Traces of powers of H for seven Pauli strings on two qubits

Each site has a spin ½ with Pauli matrices X, Y, Z, and a string is a product of these. From symmetries and four moments of the spectrum, bound the lowest eigenvalue E₀ of
  (a) H = −2X₁ + Y₁ − 2Z₂ − 2X₁X₂ + 2Z₁X₂ − 2Y₁X₂ − 2Z₁Z₂
  (b) H = 3X₁ + 3Y₁ − 2Z₂ + X₁X₂ + Z₁X₂ + 3Y₁X₂ + Z₁Z₂
  (c) H = −X₁ − Y₁ − Z₂ + X₁X₂ − Z₁X₂ − Y₁X₂ − Z₁Z₂

Bounds are rounded outwards (lower ones down, upper ones up). Percentages come from the rounded numbers as printed.

(a) Let τ be the trace divided by 4, which picks out the constant term. Then τ(H) = 0 and τ(H²) = 4 + 1 + 4 + 4 + 4 + 4 + 4 = 25. The commuting pairs give
  2(−2X₁)(−2Z₂) = 8X₁Z₂
  2(−2X₁)(−2X₁X₂) = 8X₂
  2(Y₁)(−2Z₂) = −4Y₁Z₂
  2(Y₁)(−2Y₁X₂) = −4X₂
  2(−2Z₂)(−2Z₁Z₂) = 8Z₁
  2(−2X₁X₂)(−2Z₁Z₂) = −8Y₁Y₂
  2(−2Y₁X₂)(−2Z₁Z₂) = 8X₁Y₂
so H² = 25 + 8Z₁ + 8X₁Z₂ + 4X₂ − 4Y₁Z₂ + 8X₁Y₂ − 8Y₁Y₂. Pairing equal strings, τ(H³) = 0 and τ(H⁴) = 25² + 8² + 8² + 4² + 4² + 8² + 8² = 913.

By Samuelson's inequality, a value taken by a fraction w of a list is within √(variance·(1/w − 1)) of its mean. With w = 1/4, E₀ ≥ −√(25·3) = −5√3 ≥ −8.6603.

The same inequality holds for the spectrum of (H − 2)². For (H − a)², the mean is τ(H²) + a² and the variance is τ(H⁴) − τ(H²)² − 4aτ(H³) + 4a²τ(H²). Here the mean is 25 + 4 = 29 and the variance is 913 − 625 + 400 = 688. So (E₀ − 2)² ≤ 29 + √(688·3) = 29 + 4√129, and E₀ ≥ −6.6274.

The best mixed state proportional to (H − b)² has as its energy the lower root of τ(H²)x² − τ(H³)x − τ(H²)². From 25x² − 625 = 0, E₀ ≤ −5. To do better, take the state (unnormalized, with Z = 1 on ↑):
  7|↑↑⟩ − |↑↓⟩ + (3 − i)|↓↑⟩ + (3 + 2i)|↓↓⟩ on sites 1 and 2, with ⟨X₁⟩ = ⟨X₁X₂⟩ = 36/73, ⟨Y₁⟩ = −18/73, ⟨Z₂⟩ = 45/73, ⟨Y₁X₂⟩ = 30/73, ⟨Z₁X₂⟩ = −28/73, ⟨Z₁Z₂⟩ = 51/73
This gives ⟨H⟩ = −2·(36/73) − 18/73 − 2·(45/73) − 2·(36/73) + 2·(−28/73) − 2·(30/73) − 2·(51/73) = −470/73 ≤ −6.4383.

Hence −6.6274 ≤ E₀ ≤ −6.4383, a gap of 2.9% of the trial energy's depth below the spectrum's mean (at 0). Numerically (uncertified) E₀ ≈ −6.4785, so the lower bound has 79% of the slack.

(b) Here τ(H²) = 9 + 9 + 4 + 1 + 1 + 9 + 1 = 34. The commuting pairs give
  2(3X₁)(−2Z₂) = −12X₁Z₂
  2(3X₁)(X₁X₂) = 6X₂
  2(3Y₁)(−2Z₂) = −12Y₁Z₂
  2(3Y₁)(3Y₁X₂) = 18X₂
  2(−2Z₂)(Z₁Z₂) = −4Z₁
  2(X₁X₂)(Z₁Z₂) = −2Y₁Y₂
  2(3Y₁X₂)(Z₁Z₂) = 6X₁Y₂
so H² = 34 − 4Z₁ − 12X₁Z₂ + 24X₂ − 12Y₁Z₂ + 6X₁Y₂ − 2Y₁Y₂. Pairing equal strings, τ(H³) = 0 and τ(H⁴) = 34² + 4² + 12² + 24² + 12² + 6² + 2² = 2076.

With w = 1/4, E₀ ≥ −√(34·3) = −√102 ≥ −10.0996.

The same inequality holds for the spectrum of (H − 7/2)². Here the mean is 34 + 49/4 = 185/4 and the variance is 2076 − 1156 + 1666 = 2586. So (E₀ − 7/2)² ≤ 185/4 + √(2586·3) = 185/4 + 3√862, and E₀ ≥ −8.0901.

From 34x² − 1156 = 0, E₀ ≤ −√34 ≤ −5.8309. To do better, take the state:
  (2 − 3i)|↑↑⟩ + (1 − 2i)|↑↓⟩ − 5|↓↑⟩ − 2|↓↓⟩ on sites 1 and 2, with ⟨X₁⟩ = −24/47, ⟨Y₁⟩ = −38/47, ⟨Z₂⟩ = 29/47, ⟨X₁X₂⟩ = −18/47, ⟨Y₁X₂⟩ = −32/47, ⟨Z₁X₂⟩ = −4/47, ⟨Z₁Z₂⟩ = −13/47
This gives ⟨H⟩ = 3·(−24/47) + 3·(−38/47) − 2·(29/47) − 18/47 − 4/47 + 3·(−32/47) − 13/47 = −375/47 ≤ −7.9787.

Hence −8.0901 ≤ E₀ ≤ −7.9787, a gap of 1.4% of the trial energy's depth below the spectrum's mean (at 0). Numerically E₀ ≈ −8.0207, so the lower bound has 62% of the slack.

(c) Here τ(H²) = 1 + 1 + 1 + 1 + 1 + 1 + 1 = 7. The commuting pairs give
  2(−X₁)(−Z₂) = 2X₁Z₂
  2(−X₁)(X₁X₂) = −2X₂
  2(−Y₁)(−Z₂) = 2Y₁Z₂
  2(−Y₁)(−Y₁X₂) = 2X₂
  2(−Z₂)(−Z₁Z₂) = 2Z₁
  2(X₁X₂)(−Z₁Z₂) = 2Y₁Y₂
  2(−Y₁X₂)(−Z₁Z₂) = 2X₁Y₂
so H² = 7 + 2Z₁ + 2X₁Z₂ + 2Y₁Z₂ + 2X₁Y₂ + 2Y₁Y₂. Pairing equal strings, τ(H³) = 0 and τ(H⁴) = 7² + 2² + 2² + 2² + 2² + 2² = 69.

With w = 1/4, E₀ ≥ −√(7·3) = −√21 ≥ −4.5826.

The same inequality holds for the spectrum of (H − 1)². Here the mean is 7 + 1 = 8 and the variance is 69 − 49 + 28 = 48. So (E₀ − 1)² ≤ 8 + √(48·3) = 20, and E₀ ≥ 1 − 2√5 ≥ −3.4722.

From 7x² − 49 = 0, E₀ ≤ −√7 ≤ −2.6457. To do better, take the state:
  7|↑↑⟩ + |↑↓⟩ + (2 + 2i)|↓↑⟩ + (−2 + 2i)|↓↓⟩ on sites 1 and 2, with ⟨X₁⟩ = 4/11, ⟨Y₁⟩ = ⟨Y₁X₂⟩ = 16/33, ⟨Z₂⟩ = ⟨Z₁Z₂⟩ = 8/11, ⟨X₁X₂⟩ = −4/11, ⟨Z₁X₂⟩ = 7/33
This gives ⟨H⟩ = −4/11 − 16/33 − 8/11 − 4/11 − 7/33 − 16/33 − 8/11 = −37/11 ≤ −3.3636.

Hence −3.4722 ≤ E₀ ≤ −3.3636, a gap of 3.2% of the trial energy's depth below the spectrum's mean (at 0). Numerically E₀ ≈ −3.3871, so the lower bound has 78% of the slack.